One electron on the bare nuclei of C₂H₅OP (SMILES O=CCP)

The 9 nuclei of C₂H₅OP are fixed by this idealized Z-matrix, in bohr and degrees:
O1
C2 O1 2.3
C3 C2 2.85 O1 125
P4 C3 3.5 C2 119 O1 0
H5 C2 2.1 O1 120 C3 180
H6 C3 2.05 C2 107 O1 −125
H7 C3 2.05 C2 107 O1 125
H8 P4 2.7 C3 97 C2 50
H9 P4 2.7 C3 97 C2 −50
One nonrelativistic electron in ℝ³ has H = −½Δ − Σ Zᵢ/rᵢ in atomic units. We enclose the deepest levels of this ion, C₂H₅OP³⁹⁺.

Bounds are rounded outwards (lower ones down, upper ones up). Percentages come from the printed numbers.

Near a nucleus Z, the other 8 attract by Φ + U₁ + U₂ + …, where the multipole Uₗ has the angular mean square (Mₗrˡ)²/(2l+1), so M₁ is the field. Its 1s level should be near e = −Z²/2 − Φ. Distances are shown rounded, but all sums use them unrounded.
O1: Φ = 6/2.3 + 6/4.58 + 15/5.98 + 1/3.81 + 2×1/5.86 + 2×1/5.47 ≈ 7.396, so e ≈ −39.396. The fields, 1.1 from C2, 0.42 from P4, 0.29 from C3, 0.069 from H5 and 4 more, combine to M₁ = 1.77; M₂ = 0.539 and M₃ = 0.216.
P4: Φ = 8/5.98 + 6/5.48 + 6/3.5 + 1/7.36 + 2×1/4.62 + 2×1/2.7 ≈ 5.456, so e ≈ −117.956. The fields, 0.49 from C3, 0.22 from O1, 0.20 from C2, 0.14 from H8 and 4 more, combine to M₁ = 0.977; M₂ = 0.144 and M₃ = 0.056.

Cutting space into disjoint balls and their exterior, with Neumann conditions, lowers every level. For a nucleus alone in a ball of radius d, the slopes of hydrogen's regular s and p solutions at Zd give floors, in units of Z²: P (d = 1) has its first two levels above −0.501×225 and −0.126×225; O (d = 1) has its first two levels above −0.501×64 and −0.159×64; C (d = 0.7) has no level under −0.522×36; H (d = 0.6) has no level under −2.557. In P4's ball the others attract by at most Σ Z/(distance − 1) ≈ 8/4.98 + 6/4.48 + 6/2.5 + 1/6.36 + 2×1/3.62 + 2×1/1.7, which rounds up to 7.3. The exterior's potential is harmonic, so it is lowest on some ball's surface. For each ball, here are that attraction, the floors under its first two levels, and the floor under the potential on its surface.
ball | others | first | second | surface
O1 | 10.6 | −42.7 | −20.8 | −18.6
C2 | 12.7 | −31.5 | – | −21.3
C3 | 12.5 | −31.3 | – | −21.1
P4 | 7.3 | −120.1 | −35.7 | −22.3
H8 (the worst H) | 12.3 | −14.9 | – | −14.0
So at most 2 levels lie under ρ = −35.7, set by P4's second level, and the ground energy is at least −120.1, against −800 for the united atom. The balls tried give no ρ a full hartree above the 1s levels of C, so those aren't enclosed.

With that count, Temple's lower bound lies about σ²/(−35.7 − e) under the energy of a trial function with variance σ². A plain 1s has σ² ≈ M₁²/Z² + 9M₂²/2Z⁴ + 45M₃²/Z⁶. The factor 1 + Σ Uₗ(1/(lZ²) + r/((l+1)Z)), over l ≤ L, cancels those multipoles and gains about 9M₁²/4Z⁴ + 15M₂²/2Z⁶ + 525M₃²/8Z⁸.
O1: σ² ≈ 1.77²/64 + 0.539²/910 + 0.216²/5825 ≈ 0.049, and with every remainder bounded it is at most 0.050, costing 0.050/3.70 = 0.014. Polarizing gains 0.0017 + 8.3×10⁻⁶ + 1.8×10⁻⁷, and leaves σ² ≤ 0.00046, 3.6×10⁻⁵, 2.5×10⁻⁵ for L = 1, 2, 3.
P4: σ² ≈ 0.977²/225 + 0.144²/11250 + 0.056²/253125 ≈ 0.0042, and with every remainder bounded it is at most 0.0043, costing 0.0043/82.3 = 5.2×10⁻⁵. Polarizing gains 4.2×10⁻⁵ + 1.4×10⁻⁸ + 8.0×10⁻¹¹, and leaves σ² ≤ 2.1×10⁻⁶, 2.6×10⁻⁸, 1.4×10⁻⁸ for L = 1, 2, 3.

Lehmann's method treats the 2 functions together: if (H−λ)(H−ρ) is negative on the span of m of them, m levels lie between λ and ρ. Terms between sites are bounded by Cauchy–Schwarz. This and Ritz's upper bounds take 0.2 s of interval arithmetic. The table has each level's enclosure without polarization, its widths before rounding as L grows, and the best enclosure.
level | near | L=0 | widths at L=1, 2, 3 | best | width/Φ
1 | P4 | [−117.956019, −117.955966] | 2×10⁻⁸, 3×10⁻¹⁰, 1×10⁻¹⁰ | [−117.956008868, −117.956008867] | 2×10⁻⁸%
2 | O1 | [−39.410, −39.396] | 0.0001, 9×10⁻⁶, 6×10⁻⁶ | [−39.398057, −39.398051] | 8×10⁻⁵%

To more digits O1's e is in [−39.3963216, −39.3963215], so level 2 lies between 0.00172 and 0.00174 below it. The balls' −120.1 was 1.8% too low.